Delsarte–Yudin and Cohn–Woo three-point bounds for 13 particles on the sphere S³ with the Riesz repulsion 1/r²

N = 13 classical particles lie on the unit sphere in ℝ⁴, and r is the chord between two. The energy E sums 1/r² over all 78 pairs, and E₀ is its minimum.

Bounds are rounded outwards (lower ones down, upper ones up) after allowing for numerical error, which can move even a round value. The percentages that pairs and triples leave or close come from the printed bounds.

With t = x·y = 1 − r²/2, a pair has f(t) = 1/(2 − 2t). The zonal polynomials of S³ are P₁ = t, P₂ = (4t² − 1)/3, P₃ = 2t³ − t, P₄ = (16t⁴ − 12t² + 1)/5, … By the addition theorem, each structure factor S_k = 1 + (2/13) Σ_pairs P_k(t) is a sum of squares. For h = Σ c_k P_k,
E = 84.5 c₀ − 6.5 h(1) + Σ_pairs (f − h) + 6.5 Σ_(k≥1) c_k S_k,
so E₀ ≥ 84.5 c₀ − 6.5 h(1) if h ≤ f and c₁, c₂, … ≥ 0.

Where should h touch f? The uniform moments are ⟨t^j⟩ = 0, 1/4, 0, 1/8, … If S₁ to S_m vanished, a particle's 12 partners would have Σ t^j = 13⟨t^j⟩ − 1 = −1, 9/4, −1, 5/8, … up to j = m. Rule m, the Gauss or Radau quadrature for these sums, puts w partners at each root t of a polynomial. As f's derivatives are nonnegative, its Hermite interpolant there is an h ≤ f. Each has c_k ≥ 0, and proves E₀ ≥ 6.5 Σ w f. The last column is the rule's own 1 + Σ w P_(m+1)(t), which no real configuration can make negative. All entries are calculated from the unrounded t and w.
m | polynomial | t (w) | f(t) | lower bound | S_(m+1)
1 | 12t + 1 | −1/12 (12) | 0.4615 | 35.99 | −2.9
2 | (t + 1)(44t − 5) | −1 (2.12), 0.114 (9.88) | 0.2500, 0.5641 | 39.66 | −2.2
3 | 32t² + 12t − 5 | −5/8 (4.57), 1/4 (7.43) | 0.3077, 0.6667 | 41.333 | 0.33
At m = 4 the rule needs w = −0.59 at t = −1. Rule 3 has S₅ = 3.0, S₆ = 1.2, S₇ = −0.43, S₈ = 1.1, S₉ = 1.2. Imposing S_k ≥ 0 up to k = 16 gives 41.398.

For an explicit h of degree 3, round the nodes to −0.6, −0.6, 0.2, 0.2 (doubled where h is tangent). Calculated unrounded and shown to 5 decimals, f's divided differences are
order 0: 0.3125, 0.3125, 0.625, 0.625
order 1: 0.19531, 0.39063, 0.78125
order 2: 0.24414, 0.48828
order 3: 0.30518
h = 0.3125 + 0.19531(t + 0.6) + 0.24414(t + 0.6)² + 0.30518(t + 0.6)²(t − 0.2)
= 0.49561 + 0.5249t + 0.54932t² + 0.30518t³
= 0.63293 + 0.67749 P₁ + 0.41199 P₂ + 0.15259 P₃.
Here f − h = (t + 0.6)²(t − 0.2)² f⁽⁴⁾(ξ)/24 ≥ 0, h(1) = 1.875 and E₀ ≥ 41.29.

Could real particles follow rule 3? Call its shells A, B. The polynomials ℓ_a = Σ ℓ_ak P_k that are 1 on shell a and 0 on the others are 0.2857 − 1.1429 P₁, 0.7143 + 1.1429 P₁. Sums of their products would be uniform averages, so a pair in shell c, at t, would carry 13 Σ ℓ_ak ℓ_bk P_k(t)/n_k − ℓ_a(1)δ_bc − ℓ_b(1)δ_ac triangles with the other sides a and b, where n_k = 1, 4 counts harmonics. The table uses the unrounded t and ℓ.
ab on c | Gram determinant | count
AA on A | −0.66 | 0.122
AB on A | 0.352 | 3.449
BB on A | 0.406 | 3.98
AA on B | 0.352 | 2.122
AB on B | 0.406 | 2.449
BB on B | 0.844 | 3.98
The count is positive, although a negative determinant forbids the triangle, for AA on A. About one particle, each of its B partners would see others at azimuthal cosines −0.733 (×2.449), 0.2 (×3.98), so (from the unrounded values) their structure factors on S² would start 0, 0, 0.17, 1, 3.22, 0.11, −0.25, first negative at k = 7.

For three distinct particles x, y, z let u = x·y, v = x·z, p = y·z − uv and q = (1 − u²)(1 − v²). The zonal polynomials of the azimuths about x become Q₀ = 1, Q₁ = p, Q₂ = (3p² − q)/2, Q₃ = (5p³ − 3pq)/2, Q₄ = (35p⁴ − 30p²q + 3q²)/8, Q₅ = (63p⁵ − 70p³q + 15pq²)/8, … Averaged over triples, M_k[i, j] = 11⟨u^i v^j Q_k⟩ + ⟨u^(i+j) (1 − u²)^k⟩ is positive semidefinite, by the same addition theorem, and the Gram determinant requires q ≥ p². A semidefinite program adds this up to total degree D, and interval arithmetic verifies its bound.
D | moments | nearest shells t (w) with w > 0.06, uncertified | lower bound | seconds
6 | 22 | −0.67 (3.4), −0.38 (1.4), 0.26 (7.1) | no gain | 0.1
8 | 40 | −0.68 (3.4), −0.39 (1.5), 0.26 (7.1) | 41.399 | 0.2
10 | 66 | −0.71 (2.2), −0.53 (2.2), −0.16 (0.6), 0.26 (6.5), 0.34 (0.5) | 41.426 | 0.4
12 | 101 | −0.72 (2.1), −0.54 (1.9), −0.36 (0.8), 0.11 (0.9), 0.28 (6.2) | 41.451 | 0.8
14 | 146 | …, −0.64 (2.2), −0.43 (1.5), −0.02 (0.4), 0.22 (2), 0.29 (4.9) | 41.453 | 6.4
16 | 203 | …, −0.49 (1.5), −0.27 (0.5), 0.07 (0.7), 0.27 (6.1), 0.33 (0.4) | 41.457 | 39

The best of 1000 numerical descents has, numerically, the same distances around every particle. Its pairs lie at t = −0.663 (×26), 0.068 (×26), 0.344 (×26), where f = 0.3007, 0.5368, 0.7625 (at the unrounded t). Its verified energy gives 41.457 ≤ E₀ ≤ 41.601. Random positions average 78.00, so the correlation energy (the amount that the upper bound saves) is 36.40. Pairs alone leave 0.56% of the correlation energy. Triples close 0% of that at D = 6, 0.5% at D = 8, 13.8% at D = 10, 26.1% at D = 12, 27.1% at D = 14 and 29.1% at D = 16, leaving 0.40%.

At D = 12 the gain over pairs (uncertified) falls to 92% without M₀, 41% without M₁, 13% without M₂, 83% without M₃, 66% without M₄ and 88% without M₅. It stays above 95% without q ≥ p². These tests don't cover the other constraints. At D = 16, S₁ to S₇ are 0, 0, 0.012, 0.51, 2.7, 1.2, 0.097 in the relaxed optimum (where 0 means under 10⁻⁴) and 0, 0, 0, 0.65, 2.7, 0.70, 0.25 in the trial. On the trial, the certificate's slack comes from penalized triangles (37%), M₄ (19%), M₅ (12%), M₆ (11%), M₂ (10%), M₀ (8%) and smaller terms (3%). No pair's slack can exceed the gap, so interval bounds on it show that a ground state has every r ≥ 0.44.